Testing seven moments of three qubits

X, Y, Z are Pauli matrices. Does any state have these means?
  (a) ⟨X₁Z₃⟩ = 0.2, ⟨X₂X₃⟩ = −0.4, ⟨Z₁Z₃⟩ = −0.7, ⟨X₁Z₂X₃⟩ = 0, ⟨Y₁Y₂Z₃⟩ = −0.7, ⟨Y₁Z₂Y₃⟩ = 0.1, ⟨Z₁Z₂X₃⟩ = 0.1
  (b) ⟨X₁Z₃⟩ = 0.1, ⟨X₂X₃⟩ = 0.2, ⟨Z₁Z₃⟩ = 0.3, ⟨X₁Z₂X₃⟩ = 0.5, ⟨Y₁Y₂Z₃⟩ = 0.1, ⟨Y₁Z₂Y₃⟩ = −0.9, ⟨Z₁Z₂X₃⟩ = 0.2
  (c) ⟨X₁Z₃⟩ = 0, ⟨X₂X₃⟩ = −0.3, ⟨Z₁Z₃⟩ = 0.3, ⟨X₁Z₂X₃⟩ = −0.2, ⟨Y₁Y₂Z₃⟩ = 0.2, ⟨Y₁Z₂Y₃⟩ = −0.6, ⟨Z₁Z₂X₃⟩ = −0.8
  (d) ⟨X₁Z₃⟩ = 0.3, ⟨X₂X₃⟩ = 0.1, ⟨Z₁Z₃⟩ = −0.8, ⟨X₁Z₂X₃⟩ = 0.4, ⟨Y₁Y₂Z₃⟩ = 0.5, ⟨Y₁Z₂Y₃⟩ = 0.4, ⟨Z₁Z₂X₃⟩ = 0.1

(a) For A = x₁·iY₁ + x₂·X₁Z₃ + x₃·Z₁Z₃ + x₄·iY₂Z₃ + x₅·iZ₂Y₃ with real x, every state has ⟨A†A⟩ = xᵀMx ≥ 0. Here Mᵢⱼ is the real part of ⟨Oᵢ†Oⱼ⟩, for the operators O in A:
  M₁₁ = 1; M₁₂ = −⟨Z₁Z₃⟩; M₁₃ = ⟨X₁Z₃⟩; M₁₄ = ⟨Y₁Y₂Z₃⟩; M₁₅ = ⟨Y₁Z₂Y₃⟩
  M₂₂ = 1; M₂₃ = 0; M₂₄ = 0; M₂₅ = ⟨X₁Z₂X₃⟩
  M₃₃ = 1; M₃₄ = 0; M₃₅ = ⟨Z₁Z₂X₃⟩
  M₄₄ = 1; M₄₅ = ⟨X₂X₃⟩
  M₅₅ = 1
With the given numbers, M = [[1, 0.7, 0.2, −0.7, 0.1], [0.7, 1, 0, 0, 0], [0.2, 0, 1, 0, 0.1], [−0.7, 0, 0, 1, −0.4], [0.1, 0, 0.1, −0.4, 1]]. No principal 2 × 2 minor is negative. Completing squares,
  10xᵀMx = (1/10)(7x₁ + 10x₂)² + (1/10)(2x₁ + 10x₃ + x₅)² + (1/10)(−7x₁ + 10x₄ − 4x₅)² + (1/830)(−20x₁ + 83x₅)² − (283/415)x₁².

The squared forms are independent, so a negative coefficient makes xᵀMx negative for some x, and no state has these means. For example, A = 3iY₁ − 2X₁Z₃ − Z₁Z₃ + 2iY₂Z₃ + iZ₂Y₃ demands 19 + 12⟨Z₁Z₃⟩ − 6⟨X₁Z₃⟩ + 12⟨Y₁Y₂Z₃⟩ + 6⟨Y₁Z₂Y₃⟩ − 4⟨X₁Z₂X₃⟩ − 2⟨Z₁Z₂X₃⟩ + 4⟨X₂X₃⟩ ≥ 0, but 19 + 12·(−0.7) − 6·0.2 + 12·(−0.7) + 6·0.1 − 2·0.1 + 4·(−0.4) = −0.2.

(b) With the given numbers, M = [[1, −0.3, 0.1, 0.1, −0.9], [−0.3, 1, 0, 0, 0.5], [0.1, 0, 1, 0, 0.2], [0.1, 0, 0, 1, 0.2], [−0.9, 0.5, 0.2, 0.2, 1]]. Completing squares,
  10xᵀMx = (1/10)(−3x₁ + 10x₂ + 5x₅)² + (1/10)(x₁ + 10x₃ + 2x₅)² + (1/10)(x₁ + 10x₄ + 2x₅)² + (1/670)(−79x₁ + 67x₅)² − (139/335)x₁².

No state has these means: A = 3iY₁ − X₁Z₃ − Z₁Z₃ − iY₂Z₃ + 4iZ₂Y₃ demands 28 + 6⟨Z₁Z₃⟩ − 6⟨X₁Z₃⟩ − 6⟨Y₁Y₂Z₃⟩ + 24⟨Y₁Z₂Y₃⟩ − 8⟨X₁Z₂X₃⟩ − 8⟨Z₁Z₂X₃⟩ − 8⟨X₂X₃⟩ ≥ 0, but 28 + 6·0.3 − 6·0.1 − 6·0.1 + 24·(−0.9) − 8·0.5 − 8·0.2 − 8·0.2 = −0.2.

(c) With the given numbers, M = [[1, −0.3, 0, 0.2, −0.6], [−0.3, 1, 0, 0, −0.2], [0, 0, 1, 0, −0.8], [0.2, 0, 0, 1, −0.3], [−0.6, −0.2, −0.8, −0.3, 1]]. Completing squares,
  10xᵀMx = (2/5)(5x₃ − 4x₅)² + (1/10)(−3x₁ + 10x₂ − 2x₅)² + (1/10)(2x₁ + 10x₄ − 3x₅)² + (1/230)(−60x₁ + 23x₅)² − (1599/230)x₁².

No state has these means: A = 2iY₁ + X₁Z₃ + 2Z₁Z₃ + 2iZ₂Y₃ demands 13 − 4⟨Z₁Z₃⟩ + 8⟨X₁Z₃⟩ + 8⟨Y₁Z₂Y₃⟩ + 4⟨X₁Z₂X₃⟩ + 8⟨Z₁Z₂X₃⟩ ≥ 0, but 13 − 4·0.3 + 8·(−0.6) + 4·(−0.2) + 8·(−0.8) = −0.2.

(d) With the given numbers, M = [[1, 0.8, 0.3, 0.5, 0.4], [0.8, 1, 0, 0, 0.4], [0.3, 0, 1, 0, 0.1], [0.5, 0, 0, 1, 0.1], [0.4, 0.4, 0.1, 0.1, 1]]. Completing squares,
  10xᵀMx = (2/5)(4x₁ + 5x₂ + 2x₅)² + (1/10)(3x₁ + 10x₃ + x₅)² + (1/10)(5x₁ + 10x₄ + x₅)² + (1/5)x₁² + (41/5)x₅².

No square has a negative coefficient, which proves nothing by itself. But the means are those of |↑↑↑⟩ + |↑↑↓⟩ + |↑↓↑⟩ + 4|↓↑↑⟩ − |↓↓↑⟩ (with Z = 1 on ↑), of squared norm 20.